Bounds on the spin states of a ligand-bridged pair of ions of spin 1/2 and 3/2, with an extra electron

The cluster has five orbitals and seven electrons, with model parameters in eV:
- ion A: orbital d₁ at ε = −4; U = 8
- ligand L: orbital p at ε = −4; U = 4
- ion B: orbitals d₁, d₂ and d₃ at ε = −16; U = 8, J = 1
Each atom has Σ εᵢnᵢ + U Σ nᵢ↑nᵢ↓, plus Kanamori's (U − 5J/2)nᵢnⱼ − 2J Sᵢ·Sⱼ + J(c†ᵢ↑c†ᵢ↓cⱼ↓cⱼ↑ + h.c.) for each pair of its orbitals. The hopping −t Σσ (c†ᵢσ cⱼσ + h.c.) has t = 0.6 for A(d₁)–L(p) and B(d₁)–L(p).

E(S) is this finite model's lowest energy with total spin S, measured from −37 eV, the rounded minimum without hopping. Which spin is lowest, and how much of the Hilbert space does a proof need?

Bounds are rounded outwards (lower ones down, upper ones up, after a tiny safety margin that can shift even round values). Unless stated otherwise, differences and percentages come from the printed numbers, and those marked ≤ are rounded up.

Write n(s) for an atom with n electrons and spin s. The atomic multiplets used below are
- A: 0(0) at 0; 1(1/2) at −4; 2(0) at 0
- L: 0(0) at 0; 1(1/2) at −4; 2(0) at −4
- B: 3(3/2) at −33; 3(1/2) at −30 and −28; 4(1) at −29; 4(0) at −27; 5(1/2) at −20

Sort the states of spin S into classes by the multiplet on each atom. If a state's parts have lengths xₖ, then ⟨H⟩ ≥ Σ fₖxₖ² − 2Σ τₖₗxₖxₗ, where fₖ is class k's atomic energy and τₖₗ, for l < k, is the norm of the hopping between two classes. So this comparison matrix's lowest eigenvalue bounds E(S) from below. H also conserves the parity of the electron count in each of {A(d₁), L(p), B(d₁)}, B(d₂) and B(d₃), so each parity sector can have its own matrix, and E(S) is at least the least of their bounds. Numerically a lowest state lies in (even, even, odd) for S = 1/2 and (odd, odd, odd) for S = 3/2. There the matrix has nine classes for S = 1/2 and three classes for S = 3/2.

class | A L B | f | τ to earlier rows, S = 1/2 | τ to earlier rows, S = 3/2 | x² at the bound, S = 3/2 | true weight
1 | 1(1/2) 2(0) 4(1) | 0 | – | – | 0.480 | 0.480
2 | 2(0) 2(0) 3(3/2) | 0 | no such state | – | 0.480 | 0.480
3 | 1(1/2) 2(0) 4(0) | 2 | – | no such state | – | –
4 | 2(0) 2(0) 3(1/2) | 3 | – | no such state | – | –
5 | 2(0) 1(1/2) 4(1) | 4 | 0.600 to 1, 0.520 to 4 | 0.600 to 1, 0.600 to 2 | 0.040 | 0.040
6 | 2(0) 2(0) 3(1/2) | 5 | 0.520 to 5 | no such state | – | –
7 | 2(0) 1(1/2) 4(0) | 6 | 0.600 to 3, 0.300 to 4, 0.300 to 6 | no such state | – | –
8 | 1(1/2) 1(1/2) 5(1/2) | 9 | 0.600 to 1, 0.600 to 3 | no such state | – | –
9 | 0(0) 2(0) 5(1/2) | 13 | 0.849 to 8 | no such state | – | –
10 | 2(0) 0(0) 5(1/2) | 17 | 0.735 to 5, 0.424 to 7, 0.849 to 8 | no such state | – | –

With their entries unrounded, the matrices' lowest eigenvalues are at least −0.1324 and −0.1726. Next, keep all states below a cut in f. Alone they give an upper bound. Keeping their coupling to the rest, whose own block is replaced by floors from its comparison matrix, gives a lower bound. For S = 3/2 the cuts keep 4, 4, 7, 10 and 10 of 10 states. The last row is a verified diagonalization, and the others took 0.1 s in all.

method | E(1/2) | E(3/2)
classes by charge alone | ≥ −0.173 | ≥ −0.194
classes by multiplet | ≥ −0.134 | ≥ −0.194
classes by multiplet and parity | ≥ −0.133 | ≥ −0.173
cut at 1 eV | [−0.133, 0.001] | [−0.173, 0.001]
cut at 3 eV | [−0.133, 0.001] | [−0.173, 0.001]
cut at 6 eV | [−0.133, −0.091] | [−0.173, −0.172]
cut at 10 eV | [−0.132, −0.129] | [−0.173, −0.172]
cut at 16 eV | [−0.132, −0.129] | [−0.173, −0.172]
all states | [−0.1314, −0.1313] | [−0.1726, −0.1725]

For S = 3/2 the multiplet bound in the sector shown is tight to 10⁻⁶ eV before rounding. The ground state is a quartet, and the doublet is 41.1 to 41.3 meV higher. Given its upper bound, the rows down to classes by multiplet already exclude the other spin shown.

With every hopping scaled, the bound by multiplet and parity and a numerical eigenvector give these brackets.

factor | E(1/2) | E(3/2) | width/|E(3/2)|
0.25 | [−0.00814, −0.00813] | [−0.01122, −0.01121] | ≤0.09%
0.5 | [−0.03266, −0.03258] | [−0.04451, −0.04450] | ≤0.03%
1.5 | [−0.3039, −0.2985] | [−0.37066, −0.37065] | ≤0.01%
2 | [−0.554, −0.536] | [−0.62298, −0.62297] | ≤0.01%